The lowest band of a hard-walled channel in a uniform magnetic field

H = −∂²/∂x² + (−i∂/∂y − A(x))² acts in the continuum strip, with ψ = 0 at x = 0 and ψ = 0 at x = 3. The field B = A′ is 1 for 0 < x < 3, and A(0) = 0. Enclose E, the bottom of the spectrum.

Bounds are rounded outwards (lower ones down, upper ones up), and the least values of G and the parabolas' minima are rounded down. Gaps come from the printed numbers.

Here A = x. For ψ = e^(iky)f(x), the potential for f is (A − k)², with lowest level E(k). The commutator of the two velocities gives H ≥ B ≥ 1. Keeping some kinetic energy, H ≥ −0.7975∂²/∂x² + 0.45B, a potential with steps 0.45 whose spectrum starts above 1.324.

From above, take f = 3x − x² on 0 < x < 3.
x | ∫f² | ∫f′² | ∫Af² | ∫A²f²
0 to 3 | 81/10 | 9 | 243/20 | 729/35
The best k is ⟨A⟩ ≈ 1.5000, with energy 1.1111 + 2.5714 − 2.2500, so E ≤ 1.433.

At k = 1.5, for any continuous F, expanding ∫(f′ + Ff)² ≥ 0 bounds E(k) by the least of G = F′ − F² + (A − 1.5)².
x | F | G | least
0 to 0.25 | −2 + 2.72x | 0.97 + 7.88x − 6.3984x² | 0.970
0.25 to 0.5 | −1.61 + 1.16x | 0.8179 + 0.7352x − 0.3456x² | 0.980
0.5 to 0.75 | −1.55 + 1.04x | 0.8875 + 0.224x − 0.0816x² | 0.979
0.75 to 1 | −1.55 + 1.04x | 0.8875 + 0.224x − 0.0816x² | 1.009
1 to 1.25 | −1.51 + x | 0.9699 + 0.02x | 0.989
1.25 to 1.5 | −1.51 + x | 0.9699 + 0.02x | 0.994
1.5 to 1.75 | −1.51 + x | 0.9699 + 0.02x | 0.999
1.75 to 2 | −1.51 + x | 0.9699 + 0.02x | 1.004
2 to 2.25 | −1.51 + x | 0.9699 + 0.02x | 1.009
2.25 to 2.5 | −1.42 + 0.96x | 1.1936 − 0.2736x + 0.0784x² | 0.974
2.5 to 2.75 | −1.42 + 0.96x | 1.1936 − 0.2736x + 0.0784x² | 0.999
2.75 to 3 | −1.31 + 0.92x | 1.4539 − 0.5896x + 0.1536x² | 0.994
So E(1.5) ≥ 0.970, against an uncertified estimate of 1.378. That is weaker than the commutator bound.

A ranges from 0 to 3, and beyond those k the potential only rises. In between, E(k) − k² is a minimum of functions linear in k, so it's concave and lies above its chords. Fine step potentials bound E(k) at each node:
k | E(k) ≥ | parabola below E back to the last node (rounded) | its minimum
0 | 3.012 | – | –
1.2 | 1.441 | k² − 2.5092k + 3.0120 | 1.441 at 1.2
1.44 | 1.380 | k² − 2.8942k + 3.4740 | 1.380 at 1.44
1.5 | 1.377 | k² − 2.9900k + 3.6120 | 1.376 at 1.495
1.56 | 1.380 | k² − 3.0100k + 3.6420 | 1.376 at 1.505
1.8 | 1.441 | k² − 3.1058k + 3.7915 | 1.380 at 1.56
3 | 3.012 | k² − 3.4908k + 4.4845 | 1.441 at 1.8
The weakest stretch, 1.44 to 1.5, gives E ≥ 1.376.

Finite elements at k = 1.5 give E ≤ 1.377891. Adding nodes where the bound is weakest, with each E(k) bounded to five places:
nodes | weakest k | lower | gap/max abs(B) | seconds
2 | 1.50 | 0.76 | 0.62 | 0.07
4 | 1.71 | 1.335 | 0.043 | 0.09
7 | 1.49 | 1.37775 | 1.4e-4 | 0.2
9 | 1.50 | 1.377827 | 6.4e-5 | 0.2
With 9 nodes, the parabolas stay above the unrounded upper bound outside [1.49, 1.51], so any minimizing k lies there.

At k = 1.5, ⟨x⟩ ≈ 1.50, ⟨(A − k)²⟩ ≈ 0.269 and E″ ≈ 1.4 (uncertified).